Bounds on BeHe₂⁶⁺ (equilateral triangle, R = 1.5 bohr) carried over from other molecules

Two electrons move in the continuum around fixed nuclei: Be, He(1) and He(2) form an equilateral triangle of side R, where R = 1.5. In atomic units Ĥ = h₁ + h₂ + 1/r₁₂, with h = −∇²/2 − 4/r_Be − 2/r_He(1) − 2/r_He(2). Energies omit the nuclear repulsion, 4/1.5 + 2·8/1.5 ≈ 13.333. The point group is C2v, with Be at (0, 0, 0.65), He(1) at (0, 0.75, −0.65) and He(2) at (0, −0.75, −0.65). How well do certified results for other charges and sizes bound the energy E of its lowest singlet and triplet, with no new integral?

Bounds are rounded outwards (lower ones down, upper ones up), with L/κ and its weighted sum rounded down and the cost of missing charge up. Percentages come from the printed numbers.

Let another molecule have the certified lower bound L, and fit on some of these centres when enlarged κ times. Scaling gives κT − ΣZ/r + 1/r₁₂ ≥ L/κ with its charges Z, where T is the kinetic energy. Averaging over equivalent placings shares those charges out. From a library of solved molecules of comparable charge and size, a linear program picks some, with weights w that use no more repulsion than Ĥ has (Σw ≤ 1), and leave a share t = 1 − Σwκ ≥ 0 of T. If charges totalling z are missing once w is rounded down, they and tT are bounded like a hydrogenic atom, which costs z²/t for singlets and 5z²/(8t) for triplets. Then E is at least Σ wL/κ less that cost. Each row names a molecule, its charges and the centres that it is put on, and κ is the first two centres' distance here over that in the molecule (rounded up if irrational).

singlets of diatomics | L | κ | Z at Be | Z at He(1) | L/κ | w
Be₂⁶⁺ (4, 4) on Be, He(1) | −20.757 | 1.5/1.5 = 1 | 4 | 2 | −20.757 | 1
weighted sum |  | 1 | 4 | 2 | −20.7570 | 1

No charge is missing, so E ≥ −20.7570.

singlets of up to three centres | L | κ | Z at Be | Z at He(1) | L/κ | w
LiHe₂⁵⁺ (3, 2, 2) on Be, He(1), He(2) | −11.419 | 1.5/2 = 0.75 | 3 | 2 | −15.226 | 1
weighted sum |  | 0.75 | 3 | 2 | −15.2260 | 1

With z = 1 and t = 0.25, E ≥ −15.2260 − 4.0000 = −19.2260. From above, the library's best singlet trial function for this shape, that of CH₂⁶⁺ (6, 1, 1) on Be, He(1), He(2), with κ = 1.5, has T ≤ 32.364, 1/r₁₂ ≤ 3.435 and Σ1/r ≥ 11.364 at Be and 2.015 at He(1)/He(2), so E ≤ 32.364/1.5² + (3.435 − 4·11.364 − 4·2.015)/1.5 ≤ −19.003.

triplets of diatomics | L | κ | Z at Be | Z at He(1) | L/κ | w
Be₂⁶⁺ (4, 4) on Be, He(1) | −20.686 | 1.5/1.5 = 1 | 4 | 2 | −20.686 | 1
weighted sum |  | 1 | 4 | 2 | −20.6860 | 1

No charge is missing, so E ≥ −20.6860.

triplets of up to three centres | L | κ | Z at Be | Z at He(1) | L/κ | w
LiHe₂⁵⁺ (3, 2, 2) on Be, He(1), He(2) | −10.715 | 1.5/2 = 0.75 | 3 | 2 | −14.287 | 1
weighted sum |  | 0.75 | 3 | 2 | −14.2870 | 1

With z = 1 and t = 0.25, E ≥ −14.2870 − 2.5000 = −16.7870. From above, the library's best triplet trial function for this shape, that of LiHe₂⁵⁺ (3, 2, 2) on Be, He(1), He(2), with κ = 0.75, has T ≤ 6.423, 1/r₁₂ ≤ 0.543 and Σ1/r ≥ 3.571 at Be and 1.741 at He(1)/He(2), so E ≤ 6.423/0.75² + (0.543 − 4·3.571 − 4·1.741)/0.75 ≤ −16.188.

Solving this system directly shows the losses. In brackets is each bound's distance from the direct upper bound, relative to the ionization energy (the ion's ground energy, from a separate trial function, less this level's upper bound: −10.692 + 19.071 = 8.379 for ¹A₁, −10.692 + 16.366 = 5.674 for ³A₁):

spin | direct enclosure | direct, without electron repulsion | carried lower bounds | carried upper bound
singlet | [−19.0716810, −19.0716207] | −21.390 (28%) | −20.7570 (20%), −19.2260 (1.8%) | −19.003 (0.82%)
triplet | [−16.3661183, −16.3660606] | −17.143 (14%) | −20.6860 (76%), −16.7870 (7.4%) | −16.188 (3.1%)

The carried bounds alone put the triplet at least 2.2160 above the singlet.